Charge transfer with three strictly correlated electrons on 7 sites of a square lattice

A finite lattice model has three electrons, at most one per site. The sites are A (0,0), B (1,0), C (1,1), D (2,1), E (0,2), F (1,2), G (2,2):

  A B
    C D
  E F G

The Coulomb pair energy 120/r is rounded to w = 120, 85, 60, 54, 42 at squared distances r² = 1, 2, 4, 5, 8. For 0 ≤ x ≤ 0.8 the mean occupations are ρ = A 0.6, B 0.5, C 0.8 − x, D 0.8 − x, E 0.3, F x, G x. A plan is a mixture of configurations (lists of occupied sites) with these means, and V(x) is the least mean repulsion of any plan.

The pair energies are
    B   C   D  E   F   G
A 120  85  54 60  54  42
B     120  85 54  60  54
C         120 85 120  85
D             54  85 120
E                120  60
F                    120

Lower bounds. For a potential u on the sites, let c be the least of repulsion minus summed u over the 35 configurations. Averaging over a plan gives V(x) ≥ c + Σ u_i ρ_i(x), a line of slope u_F + u_G − u_C − u_D. Each u below is optimal at the stated x, and a configuration that attains c is in brackets.
1. At x = 0, u = (66, 132, 132, 66, 0, 37, 0) has c = 325 − 330 = −5 (ABC) and Σuρ = 264 − 161x, so V ≥ 259 − 161x.
2. At x = 0.8, u = (23, 41, 66, 0, 23, 89, 23) has c = 234 − 153 = 81 (ABF) and Σuρ = 94 + 46x, so V ≥ 175 + 46x.
3. Lines 1 and 2 cross at x ≈ 0.41, where u = (29, 66, 91, 25, 10, 47, 0) has c = 234 − 142 = 92 (ABF) and Σuρ = 146.2 − 69x, so V ≥ 238.2 − 69x.
4. Lines 1 and 3 cross at x ≈ 0.23, where u = (51, 88, 113, 47, 10, 47, 0) has c = 234 − 186 = 48 (ABF) and Σuρ = 205.6 − 113x, so V ≥ 253.6 − 113x.
5. Lines 2 and 3 cross at x ≈ 0.55, where u = (19, 56, 81, 15, 0, 66, 19) has c = 234 − 141 = 93 (ABF) and Σuρ = 116.2 − 11x, so V ≥ 209.2 − 11x.
6. Lines 1 and 4 cross at x ≈ 0.11, where u = (51, 98, 113, 47, 0, 37, 0) has c = 234 − 186 = 48 (ABF) and Σuρ = 207.6 − 123x, so V ≥ 255.6 − 123x.
7. Lines 2 and 5 cross at x = 0.6, where u = (23, 41, 66, 0, 4, 70, 23) has c = 234 − 134 = 100 (ABF) and Σuρ = 88.3 + 27x, so V ≥ 188.3 + 27x.
8. Lines 1 and 6 cross at x ≈ 0.09, where u = (66, 128, 128, 62, 0, 37, 0) has c = 325 − 322 = 3 (ABC) and Σuρ = 255.6 − 153x, so V ≥ 258.6 − 153x.

Upper bounds. At both ends, and wherever the highest line changes, a plan attains it:
x = 0: 0.5 ACD + 0.2 BDE + 0.1 ABC + 0.1 BCD + 0.1 BCE costs 0.5·259 + 0.2·193 + 0.1·325 + 0.1·325 + 0.1·259 = 259.
Lines 1 and 8, x = 0.4/8 = 0.05: 0.5 ACD + 0.2 BDE + 0.1 ABC + 0.1 BCE + 0.05 BCG + 0.05 BDF costs 0.5·259 + 0.2·193 + 0.1·325 + 0.1·259 + 0.05·259 + 0.05·230 = 250.95.
Lines 8 and 6, x = 3/30 = 0.1: 0.5 ACD + 0.2 BDE + 0.1 ABF + 0.1 BCE + 0.1 BCG costs 0.5·259 + 0.2·193 + 0.1·234 + 0.1·259 + 0.1·259 = 243.3.
Lines 6 and 4, x = 2/10 = 0.2: 0.3 ACD + 0.2 ACG + 0.2 BDE + 0.1 ABF + 0.1 BCE + 0.1 BDF costs 0.3·259 + 0.2·212 + 0.2·193 + 0.1·234 + 0.1·259 + 0.1·230 = 231.
Lines 4 and 3, x = 15.4/44 = 0.35: 0.35 ACG + 0.3 BDE + 0.1 ABF + 0.1 ACF + 0.1 BDF + 0.05 ADF costs 0.35·212 + 0.3·193 + 0.1·234 + 0.1·259 + 0.1·230 + 0.05·193 = 214.05.
Lines 3 and 5, x = 29/58 = 0.5: 0.3 BEG + 0.2 ACG + 0.2 ADF + 0.1 ABF + 0.1 ACF + 0.1 BDF costs 0.3·168 + 0.2·212 + 0.2·193 + 0.1·234 + 0.1·259 + 0.1·230 = 203.7.
Lines 5 and 7, x = 20.9/38 = 0.55: 0.3 BEG + 0.25 ADF + 0.15 ACG + 0.1 ABF + 0.1 ACF + 0.1 BFG costs 0.3·168 + 0.25·193 + 0.15·212 + 0.1·234 + 0.1·259 + 0.1·234 = 203.15.
Lines 7 and 2, x = 13.3/19 = 0.7: 0.3 AFG + 0.3 BEG + 0.1 ABF + 0.1 ACF + 0.1 ADF + 0.1 BFG costs 0.3·216 + 0.3·168 + 0.1·234 + 0.1·259 + 0.1·193 + 0.1·234 = 207.2.
x = 0.8: 0.5 AFG + 0.2 BEG + 0.1 ABF + 0.1 BEF + 0.1 BFG costs 0.5·216 + 0.2·168 + 0.1·234 + 0.1·234 + 0.1·234 = 211.8.
Mixing neighbouring plans attains it in between, so V is exact throughout. Its greatest sag below its end-to-end chord is 25.8, and relative to that the largest gap was 64% with 2 lines, 21% with 3, 11% with 4, 7.4% with 5 or 6 and 1.2% with 7.

At a kink two potentials are optimal, so their difference stops a combination of counts n from fluctuating:
x | slope | in every optimal plan
0.05 | −161 → −153 | n(BCD) = 2
0.1 | −153 → −123 | n(EFG) − n(B) = 0
0.2 | −123 → −113 | n(EF) − n(B) = 0
0.35 | −113 → −69 | n(EFG) = 1
0.5 | −69 → −11 | n(FG) = 1
0.55 | −11 → 27 | n(BCD) = 1
0.7 | 27 → 46 | n(EF) = 1
For any bias b between −69 and −11, V(x) − bx is least at x = 0.5.